Sturmian bounds for H₆⁵⁺ as a piece of the triangular lattice

Nuclei 1–6, each of charge 1, are fixed in the xy plane at (0,1), (1,0), (3,0), (4,1), (6,1) and (8,1), with x in units of 0.5 and y in units of 0.5√3. An electron in ℝ³, at distances r₁, …, r₆ from them, has H = −½Δ − 1/r₁ − … − 1/r₆ in atomic units. We enclose its ground energy E.

Bounds are rounded outwards (lower ones down, upper ones up), and the ratios Mv/v up for E's lower bound and down for its upper one. Gaps and percentages of −E come from the printed bounds.

The point group is Cs, and no two sites are equivalent. The table gives the distances Rᵢⱼ, the potential of the other charges Zⱼ, and ⟨H⟩ (rounded up) in each nucleus's own 1s orbital. Distances, overlaps and matrices are shown rounded, but used unrounded.
site | to 1 | to 2 | to 3 | to 4 | to 5 | to 6 | Σ Zⱼ/Rᵢⱼ | 1s energy
1 | 0 | 1 | 1.73 | 2 | 3 | 4 | 2.66 | −2.80
2 | 1 | 0 | 1 | 1.73 | 2.65 | 3.61 | 3.23 | −3.13
3 | 1.73 | 1 | 0 | 1 | 1.73 | 2.65 | 3.53 | −3.38
4 | 2 | 1.73 | 1 | 0 | 1 | 2 | 3.58 | −3.43
5 | 3 | 2.65 | 1.73 | 1 | 0 | 1 | 3.29 | −3.18
6 | 4 | 3.61 | 2.65 | 2 | 1 | 0 | 2.41 | −2.59
Site 4 gives E ≤ −3.43, and merging all 6 units of charge gives E ≥ −18.

In the inner product of −½Δ + k²/2, k/rᵢ = Σₙ Pᵢₙ/n, where Pᵢₙ projects on the n² Sturmians of shell n about site i (hydrogen orbitals, all with exponent k). So H ≥ −k²/2 exactly when K = Σ ZᵢPᵢₙ/n is at most k (Birman–Schwinger). Past shell N, replacing 1/n by 1/(N+1) raises K and gives a lower bound on E, while replacing it by 0 gives an upper bound. As Σₙ Pᵢₙ = 1, either leaves a finite matrix.

For N = 1, K ≤ 3 + ½Σ ZᵢPᵢ₁, and that sum's nonzero eigenvalues are those of Mᵢⱼ = S(Rᵢⱼ)Zⱼ, with the overlap S(R) = (1+kR)e^(−kR). For a positive v, the top one lies between the least and greatest (Mv)ᵢ/vᵢ (Collatz–Wielandt). At k = 3.7, S(1) = 0.116, S(1.73) = 0.012, S(2) = 0.0051, S(2.65) = 0.00060 and the rest are under 0.0005. Here are M and a v:
M | 1 | 2 | 3 | 4 | 5 | 6 | v | Mv/v
1 | 1 | 0.116 | 0.012 | 0.005 | <0.001 | <0.001 | 1 | 1.134
2 | 0.116 | 1 | 0.116 | 0.012 | 0.001 | <0.001 | 1 | 1.246
3 | 0.012 | 0.116 | 1 | 0.116 | 0.012 | 0.001 | 1 | 1.258
4 | 0.005 | 0.012 | 0.116 | 1 | 0.116 | 0.005 | 1 | 1.255
5 | <0.001 | 0.001 | 0.012 | 0.116 | 1 | 0.116 | 1 | 1.246
6 | <0.001 | <0.001 | 0.001 | 0.005 | 0.116 | 1 | 1 | 1.122
So K ≤ 3 + 1.258/2 ≤ 3.7, and E ≥ −6.845.
For the upper bound, K ≥ Σ ZᵢPᵢ₁. At k = 1.95, S(1) = 0.420, S(1.73) = 0.149, S(2) = 0.099, S(2.65) = 0.035, S(3) = 0.020, S(3.61) = 0.0071 and S(4) = 0.0036. Here are M and a v:
M | 1 | 2 | 3 | 4 | 5 | 6 | v | Mv/v
1 | 1 | 0.420 | 0.149 | 0.099 | 0.020 | 0.004 | 3 | 2.002
2 | 0.420 | 1 | 0.420 | 0.149 | 0.035 | 0.007 | 4 | 2.065
3 | 0.149 | 0.420 | 1 | 0.420 | 0.149 | 0.035 | 5 | 1.978
4 | 0.099 | 0.149 | 0.420 | 1 | 0.420 | 0.099 | 5 | 1.974
5 | 0.020 | 0.035 | 0.149 | 0.420 | 1 | 0.420 | 4 | 1.971
6 | 0.004 | 0.007 | 0.035 | 0.099 | 0.420 | 1 | 2 | 2.195
So K reaches 1.971 ≥ 1.95, and E ≤ −1.90125.

More shells, with k tuned, give these bounds in interval arithmetic. Only functions invariant under Cs are needed, as the ground state is positive.
N | functions | tail 6/(N+1) | lower | upper | gap/(−E) | time
1 | 6 | 3 | −6.56 | −1.95 | 115% | 30 ms
2 | 24 | 2 | −4.65 | −2.83 | 45% | 20 ms
3 | 60 | 3/2 | −4.22 | −3.43 | 20% | 30 ms
4 | 120 | 6/5 | −4.10 | −3.76 | 8.5% | 30 ms
6 | 336 | 6/7 | −4.041 | −3.978 | 1.6% | 0.1 s
8 | 720 | 2/3 | −4.032 | −4.010 | 0.55% | 0.4 s
11 | 1716 | 1/2 | −4.0278 | −4.0203 | 0.19% | 2.8 s
From N = 6 to 11 the gap falls like N^−3.5. The upper bound passes site 4's −3.43 by N = 4. An uncertified Ritz calculation in 294 Gaussians gives −4.0251.

A cut only misprices the weight beyond it. Here, uncertified, are the N = 11 trial state's weights ⟨Pᵢₙ⟩ in percent, the Gaussians' ⟨1/rᵢ⟩ = −∂E/∂Zᵢ, and the same derivative of the N = 2 lower bound.
site | n=1 | 2 | 3 | 4 | 5 | 6 | n>6 | ⟨1/rᵢ⟩ | at N=2
1 | 5.6 | 17.1 | 29.3 | 25.8 | 12.7 | 4.6 | 4.9 | 0.626 | 0.978
2 | 18.1 | 29.0 | 26.8 | 15.3 | 6.0 | 2.1 | 2.7 | 0.866 | 1.27
3 | 40.8 | 37.7 | 15.3 | 4.0 | 1.0 | 0.4 | 0.8 | 1.21 | 1.49
4 | 41.6 | 35.9 | 16.3 | 4.0 | 1.1 | 0.3 | 0.8 | 1.21 | 1.41
5 | 15.7 | 24.8 | 28.8 | 17.9 | 7.4 | 2.4 | 3.0 | 0.811 | 1.09
6 | 1.7 | 7.0 | 17.2 | 25.0 | 22.9 | 13.5 | 12.7 | 0.466 | 0.841
So ⟨−½Δ⟩ ≈ −4.025 + 0.626 + 0.866 + 1.21 + 1.21 + 0.811 + 0.466 ≈ 1.2. Cutting only some sites from 8 shells to 2 drops the lower bound from −4.032 to −4.249 for {6} (5.4% of −E), −4.159 for {1} (3.2%), −4.116 for {5} (2.1%), −4.104 for {2} (1.8%), −4.049 for {3} (0.42%) and −4.049 for {4} (0.42%).

Taking one nucleus away, with the others fixed, releases its repulsion less the rise in E:
removed | N | new E | repulsion lost | net energy released
1 | 10 | [−3.4847, −3.4775] | [2.6606, 2.6607] | [2.110, 2.126]
2 | 10 | [−3.3573, −3.3491] | [3.2326, 3.2327] | [2.553, 2.570]
3 | 10 | [−3.065, −3.054] | [3.5326, 3.5327] | [2.558, 2.578]
4 | 10 | [−3.066, −3.052] | [3.5773, 3.5774] | [2.601, 2.624]
5 | 10 | [−3.390, −3.379] | [3.2886, 3.2887] | [2.639, 2.659]
6 | 10 | [−3.6059, −3.5999] | [2.4053, 2.4054] | [1.977, 1.991]
Losing nucleus 5 provably releases most among these.